Replacing the long-range repulsion in a C₁₁H₁₁ radical with one square by a short-range lower bound

The molecule is C₁₁H₁₁, with the SMILES [CH2]C1=CC(C=C(C=C)C=C)=C1. Its 11 carbons, numbered in that order, have one π orbital each, and the 11 bonds are 1–2–…–8, 9–10, 2–11, 4–11 and 6–9. The Hamiltonian is H = −t Σ hᵢⱼ + U Σ nᵢ↑nᵢ↓ + Σ Vᵢⱼ(nᵢ − 1)(nⱼ − 1), where hᵢⱼ = Σσ (c†ᵢσ cⱼσ + h.c.) hops along a bond. Here t = 2.4 eV and U = 11.13 eV. The geometry is idealized as flat, with bonds of 1.4 Å, regular rings, radial bonds from the rings and 120° angles in the chains; 11–4–5–6, 4–5–6–7, 9–6–7–8 and 5–6–9–10 are trans. The last sum has each pair of atoms once. At r Å apart, Vᵢⱼ is the Mataga–Nishimoto form U/(1 + Ur/14.4) rounded to 0.01 eV, which at the shortest distances gives 5.35 eV at 1.40 Å, 4.40 eV at 1.98 Å and 3.87 eV at 2.425 Å.

E₀ is the lowest energy of this finite Pariser–Parr–Pople model with 11 π electrons. How much of the repulsion can a short-range model keep, while staying below it as an operator?

Bounds are rounded outwards (lower ones down, upper ones up), and the uniform repulsion W is rounded down. Errors come from the printed numbers.

Up to one-body terms the repulsion is ½Σᵢⱼ Vᵢⱼnᵢnⱼ, with Vᵢᵢ = U. Some of its rows are:
atom 1: 11.13, 5.35, 3.71, 3.08, 2.37, 2.09, 1.74, 1.62, 2.16, 1.83, 3.71
atom 2: 5.35, 11.13, 5.35, 4.40, 3.08, 2.59, 2.09, 1.93, 2.64, 2.13, 5.35
atom 3: 3.71, 5.35, 11.13, 5.35, 3.71, 3.28, 2.49, 2.19, 3.53, 2.69, 4.40
atom 4: 3.08, 4.40, 5.35, 11.13, 5.35, 3.87, 2.88, 2.62, 3.52, 2.62, 5.35
atom 5: 2.37, 3.08, 3.71, 5.35, 11.13, 5.35, 3.87, 3.52, 3.87, 2.88, 3.71
atom 6: 2.09, 2.59, 3.28, 3.87, 5.35, 11.13, 5.35, 3.87, 5.35, 3.87, 2.83

Put xᵢ = nᵢ − 1, so that Σxᵢ = 0; all eigenvalues below are on such neutral vectors. If V − W is positive semidefinite on them, dropping ½x·(V − W)x can only lower the energy. This is Onsager's argument, and it leaves the repulsion W and a one-body potential. The simpler model's ground state, tried in the full H, also gives an upper bound. A uniform on-site W can be as large as V's least eigenvalue, 4.577 eV, whose charge pattern is (0.07, −0.30, 0.28, −0.49, 0.40, −0.46, 0.25, −0.14, 0.23, −0.12, 0.27). With W = 4.57 eV, the dropped term's mean in H's numerical ground state is spread over V's eigenvectors as follows.

eigenvalue v | ⟨x²⟩ along it | ½(v − 4.57)⟨x²⟩
4.577 | 0.5180 | 0.002
4.726 | 0.4617 | 0.036
5.257 | 0.4230 | 0.145
5.561 | 0.4639 | 0.230
6.227 | 0.3729 | 0.309
6.707 | 0.2544 | 0.272
7.322 | 0.2116 | 0.291
9.756 | 0.1409 | 0.365
10.277 | 0.0789 | 0.225
16.645 | 0.0378 | 0.228

A small semidefinite program then chooses, for each of three ranges, a W that is positive semidefinite on neutral vectors and makes that mean nearly least, and V − W ⪰ 0 is checked exactly after rounding. The table has each entry where some W isn't 0.

atom or pair | V | W on-site | W up to one bond | W up to two bonds
1 | 11.13 | 7.48 | 7.64 | 8.63
2 | 11.13 | 3.51 | 5.87 | 7.85
3 | 11.13 | 5.93 | 6.42 | 6.25
4 | 11.13 | 3.22 | 6.01 | 6.32
5 | 11.13 | 5.70 | 5.78 | 6.59
6 | 11.13 | 3.49 | 5.93 | 7.38
7 | 11.13 | 4.79 | 6.78 | 6.00
8 | 11.13 | 5.52 | 7.97 | 7.40
9 | 11.13 | 5.13 | 6.04 | 7.07
10 | 11.13 | 5.49 | 7.23 | 7.92
11 | 11.13 | 6.10 | 6.26 | 7.54
1–2 | 5.35 | 0 | 1.31 | 2.58
2–3 | 5.35 | 0 | 0.70 | 1.47
2–11 | 5.35 | 0 | 0.61 | 1.99
3–4 | 5.35 | 0 | 0.88 | 0.60
4–5 | 5.35 | 0 | 0.85 | 1.14
4–11 | 5.35 | 0 | 0.88 | 1.36
5–6 | 5.35 | 0 | 0.60 | 1.36
6–7 | 5.35 | 0 | 0.82 | 1.29
6–9 | 5.35 | 0 | 0.79 | 1.79
7–8 | 5.35 | 0 | 1.77 | 1.10
9–10 | 5.35 | 0 | 1.13 | 1.92
1–3 | 3.71 | 0 | 0 | 0.50
1–11 | 3.71 | 0 | 0 | 0.90
2–4 | 4.40 | 0 | 0 | 0.61
3–5 | 3.71 | 0 | 0 | −0.17
3–11 | 4.40 | 0 | 0 | 0.42
4–6 | 3.87 | 0 | 0 | 0.32
5–7 | 3.87 | 0 | 0 | −0.15
5–9 | 3.87 | 0 | 0 | 0.22
5–11 | 3.71 | 0 | 0 | 0.32
6–8 | 3.87 | 0 | 0 | 0.45
6–10 | 3.87 | 0 | 0 | 0.89
7–9 | 3.87 | 0 | 0 | 0.07

Each interacting model's energy is certified by Barta's inequality in Lieb's cone of spin-reflection-positive states, in about 1.1 s. The best determinant found gives −16.880 eV, which is 2.015 eV above the last row's upper bound. Errors are measured from that bound, as shares of this correlation energy.

W | largest eigenvalue of V − W | dropped term's mean in H's state | Σ⟨nᵢ↑nᵢ↓⟩ in the simpler model | E₀ ≥ | E₀ ≤ | lower bound's error
none (Hartree) | 16.65 | 8.874 | 2.62 | −31.308 | −15.039 | 616%
uniform on-site | 12.08 | 2.103 | 1.76 | −21.302 | −18.521 | 119%
on-site | 11.68 | 1.548 | 1.67 | −20.652 | −18.636 | 87%
up to one bond | 8.28 | 0.680 | 1.57 | −19.623 | −18.842 | 36%
up to two bonds | 6.06 | 0.378 | 1.53 | −19.292 | −18.874 | 20%
all of V | 0.00 | 0.000 | 1.48 | −18.896 | −18.895 | –

Cutting V off in the fluctuations x, while keeping the one-body potential, isn't safe. Taking U alone or U and the bonds' Vᵢⱼ as W leaves least eigenvalues of −6.55 and −7.86 eV in V − W, and gives energies of about −13.051 and −18.825 eV, both above E₀.